Slowest relaxation of a stirred mixture of 3 species

N particles react by
2A ⇌ A + B, k = 3 forward, 2 back
2A ⇌ 2B, k = 9 forward, 4 back
A + C ⇌ 2B, k = 18 forward, 8 back
A + C ⇌ 2C, k = 1 forward, 1 back
2B ⇌ B + C, k = 2 forward, 3 back
B + C ⇌ 2C, k = 2 forward, 3 back
at rates k·nn′/N, or k·n(n − 1)/N for like reactants. Bound the master equation's least nonzero decay rate Δ, over all compositions, as N → ∞.

All bounds are rounded outwards (lower ones down, upper ones up). The percentage width comes from the printed bounds.

Write dp/dt = −Hp/N. Detailed balance holds at A:B:C = 2:3:2, so H is similar to a sum of positive terms hᵢⱼ, one for each pair of particles. Two particles: H = [[24,−2,0,−8,0,0], [−6,2,0,0,0,0], [0,0,19,−16,0,−2], [−18,0,−18,28,−3,0], [0,0,0,−4,5,−6], [0,0,−1,0,−2,8]] on AA,AB,AC,BB,BC,CC. So a pair term has norm at most 45.782.

Upper bounds. The fractions obey a′ = −21a² + 2ab − 19ac + 16b² + c², b′ = 21a² − 2ab + 36ac − 26b² + bc + 3c², c′ = −17ac + 10b² − bc − 4c². Near an equilibrium, linear observables are eigenfunctions up to an error of order 1/√N, so each nonzero eigenvalue x of the linearized dynamics is at least Δ. Its matrix is minus the Jacobian. For example, by composition A:B:C,
2:3:2 has [[116,−100,34], [−150,158,−87], [34,−58,53]]/7, x(7x² − 327x + 1664) = 0, so Δ ≤ 5.812.

Lower bounds. H² sums products of pair terms that coincide (≥ 0), share one particle (T) or are disjoint (R ≥ 0). If T + tR ≥ κH for n particles and some fixed t, averaging over the n-subsets of N particles gives T + tR(n − 3)/(N − 3) ≥ κH(N − 2)/(n − 2). For large N the left side is at most H², so Δ ≥ κ/(n − 2). For n = 3, κ is the least generalized eigenvalue away from the zero mode. On the class of connected states on which H acts:
AAA,AAB,AAC,ABB,ABC,ACC,BBB,BBC,BCC,CCC: H = [[72,−4,0,−8,0,0,0,0,0,0], [−18,28,0,−4,0,0,−24,0,0,0], [0,0,62,−16,−2,−2,0,−8,0,0], [−54,−6,−36,32,−3,0,0,0,0,0], [0,0,−6,−4,26,−6,−48,0,−2,0], [0,0,−2,0,−2,46,0,−16,0,−6], [0,−18,0,0,−18,0,84,−6,0,0], [0,0,−18,0,0,−36,−12,38,−12,0], [0,0,0,0,−1,0,0,−8,18,−18], [0,0,0,0,0,−2,0,0,−4,24]], T = [[3492,−248,0,−400,0,0,96,0,0,0], [−1116,548,144,−40,300,0,−1440,96,0,0], [0,96,2546,−744,−124,−150,192,−352,52,12], [−2700,−60,−1674,808,−3,36,144,288,6,0], [0,600,−372,−4,862,−342,−3024,296,−34,72], [0,0,−150,16,−114,1340,288,−576,116,−258], [324,−1080,216,72,−1134,324,4740,−534,54,0], [0,144,−792,288,222,−1296,−1068,1006,−396,270], [0,0,78,4,−17,174,72,−264,318,−522], [0,0,4,0,8,−86,0,40,−116,426]], κ = −6.523
That proves nothing.

Lower bounds on Δ as n grows. Knabe's version uses only the n-particle gap ε and the pair term's norm, and the other columns are κ/(n − 2):
n | largest matrix | gap ε of H ≥ | Knabe (ε − 45.782)/(n − 2) | t = 0 | t = 1 | t = 100 | seconds
3 | 10 | 8.711 | none | fails (≈ −6.5) | fails (≈ −6.5) | fails (≈ −6.5) | 0.01
4 | 15 | 14.8 | none | fails (≈ −0.044) | 0.807 | 5.30 | 0.02
5 | 21 | 20.68 | none | 1.68 | 2.53 | 5.63 | 0.02
7 | 36 | 32.33 | none | 3.03 | 3.83 | 5.733 | 0.03
10 | 66 | 49.77 | 0.4985 | 3.78 | 4.54 | 5.768 | 0.04
15 | 136 | 78.82 | 2.54 | 4.26 | 5.01 | 5.786 | 0.09
25 | 351 | 136.9 | 3.96 | 4.60 | 5.35 | 5.798 | 0.6

So 5.798 ≤ Δ ≤ 5.812, a width of 0.24% of the upper bound. A worst state (uncertified) at n = 25, t = 100 has mean composition 29:41:30%, against 29:43:29% (100% in all before rounding) for the best equilibrium above.